The mixture A₃B₂C₂ in a two-dimensional trap, with Gaussian forces

Three bosons A of mass 3, two bosons B of mass 3 and two bosons C of mass 1 move in ℝ², each with p²/2m + ½mx² (ħ = ω = 1). A pair at distance r has V = 0.5 exp(−r²) for AA, V = exp(−r²) for AB, V = 0.5 exp(−r²) for AC, V = 0.5 exp(−r²) for BB, V = −1.5 exp(−r²) for BC and V = −exp(−r²) for CC. E is the ground-state energy.

Bounds, including those on the pairs' levels, are rounded outwards (lower ones down, upper ones up). The gap and percentages come from the printed numbers.

The total mass is 9 + 6 + 2 = 17. Post's identity makes H − 1 a sum of pair terms ½wp² + ½kr² + V, with k = mm′/17 and w = (m + m′)²/(17mm′). Bazley's projection certifies their levels.
pair | number | k | w | √(wk) | first order | level ≥
AA | 3 | 9/17 | 4/17 | 0.3529 | 0.3529 + 0.3000 | 0.6278
AB | 6 | 9/17 | 4/17 | 0.3529 | 0.3529 + 0.6000 | 0.8435
AC | 6 | 3/17 | 16/51 | 0.2353 | 0.2353 + 0.2143 | 0.4099
BB | 1 | 9/17 | 4/17 | 0.3529 | 0.3529 + 0.3000 | 0.6278
BC | 4 | 3/17 | 16/51 | 0.2353 | 0.2353 − 0.6429 | −0.6509
CC | 1 | 1/17 | 4/17 | 0.1176 | 0.1176 − 0.3333 | −0.4209
So E ≥ 1 + 3 × 0.6278 + 6 × 0.8435 + 6 × 0.4099 + 0.6278 − 4 × 0.6509 − 0.4209 = 8.0071.

The internal kinetic energy of A₃, B₂ and C₂ can be reshared, since any normalized mix of pᵢ − P/N, pⱼ − P′/N′ and two species' relative momentum is conjugate to r, with P and P′ their total momenta. A share s from N bosons of total mass M gives like pairs w = 4s/M, and n unlike pairs √w = Σ√(s(N − 1)²/Mn) + √((M + M′)²/17MM′n). A gives 0.633 (was 9/17) to AA, 0.257 (was 6/17) to AB and 0.11 (was 2/17) to AC; B gives 0.158 (was 9/17) to AB, 0.102 (was 6/17) to BB and 0.74 (was 2/17) to BC; C gives 0.06 (was 9/17) to AC, 0.659 (was 6/17) to BC and 0.281 (was 2/17) to CC (0.98 s to optimize).
pair | w, rounded down | √(wk) | first order | level ≥
AA | 0.633 × 4/9 ≥ 0.28133 | 0.3859 | 0.3859 + 0.2892 | 0.6516
AB | [√(0.257 × 2/27) + √(0.158 × 1/36) + √(25/612)]² ≥ 0.16510 | 0.2956 | 0.2956 + 0.6417 | 0.8102
AC | [√(0.11 × 2/27) + √(0.06 × 1/12) + √(121/1836)]² ≥ 0.17446 | 0.1755 | 0.1755 + 0.2507 | 0.3699
BB | 0.102 × 2/3 ≥ 0.068000 | 0.1897 | 0.1897 + 0.3681 | 0.5226
BC | [√(0.74 × 1/24) + √(0.659 × 1/8) + √(4/51)]² ≥ 0.55154 | 0.3120 | 0.3120 − 0.5419 | −0.4365
CC | 0.281 × 2 ≥ 0.56200 | 0.1818 | 0.1818 − 0.2444 | −0.2011
Now E ≥ 1 + 3 × 0.6516 + 6 × 0.8102 + 6 × 0.3699 + 0.5226 − 4 × 0.4365 − 0.2011 = 8.6109.

From above take exp(−½Σar²), with a = 0.43 for AA, 0.22 for AB, 0.063 for AC, 0.55 for BB, 0.56 for BC and 0.23 for CC. A pair has ⟨r²⟩ = R and ⟨exp(−r²)⟩ = (1 + R)^(−1), where R is its resistance in a network of conductances a. Modes within A have stiffness 3 × 0.43 + 2 × 0.22 + 2 × 0.063 = 1.856, within B have stiffness 3 × 0.22 + 2 × 0.55 + 2 × 0.56 = 2.88 and within C have stiffness 3 × 0.063 + 2 × 0.56 + 2 × 0.23 = 1.769. Energies are rounded up.
pair | R | (1/2)a(1/m + 1/m′) | (1/2)kR | ⟨V⟩ | all such pairs
AA | 2/1.856 ≈ 1.0776 | 0.1434 | 0.2853 | 0.2407 | 2.0082
AB | (2/3)/1.856 + (1/2)/2.88 + 1/1.6434 ≈ 1.1413 | 0.0734 | 0.3022 | 0.4671 | 5.0562
AC | (2/3)/1.856 + (1/2)/1.769 + 1/1.20856 ≈ 1.4693 | 0.0420 | 0.1297 | 0.2025 | 2.2452
BB | 2/2.88 ≈ 0.6944 | 0.1834 | 0.1839 | 0.2951 | 0.6624
BC | (1/2)/2.88 + (1/2)/1.769 + 1/2.534 ≈ 0.8509 | 0.3734 | 0.0751 | −0.8104 | −1.4476
CC | 2/1.769 ≈ 1.1306 | 0.2300 | 0.0333 | −0.4693 | −0.2060
With the centre of mass, E ≤ 9.3184.

So 8.6109 ≤ E ≤ 9.3184. The gap 0.7075 is 8.1% of the trial state's Σ|⟨V⟩| = 8.75, and resharing closed 46% of Post's. Gaussians of the unrounded widths overshoot the reshared levels by totals of 0.0148 for AA, 0.1886 for AB, 0.1300 for AC, 0.0054 for BB, 0.1012 for BC and 0.0136 for CC, leaving 0.2539 for the trial state's extra kinetic energy and rounding. Repulsion wins, as E is above the free 7.

Changing only AB gives:
V for AB | A's share to AB | Post | reshared | upper
−exp(−r²) | 0.821 | 1.048 | 1.798 | 2.451
0.5 exp(−r²) | 0.342 | 6.712 | 7.286 | 7.835
2 exp(−r²) | 0.393 | 9.615 | 10.180 | 11.798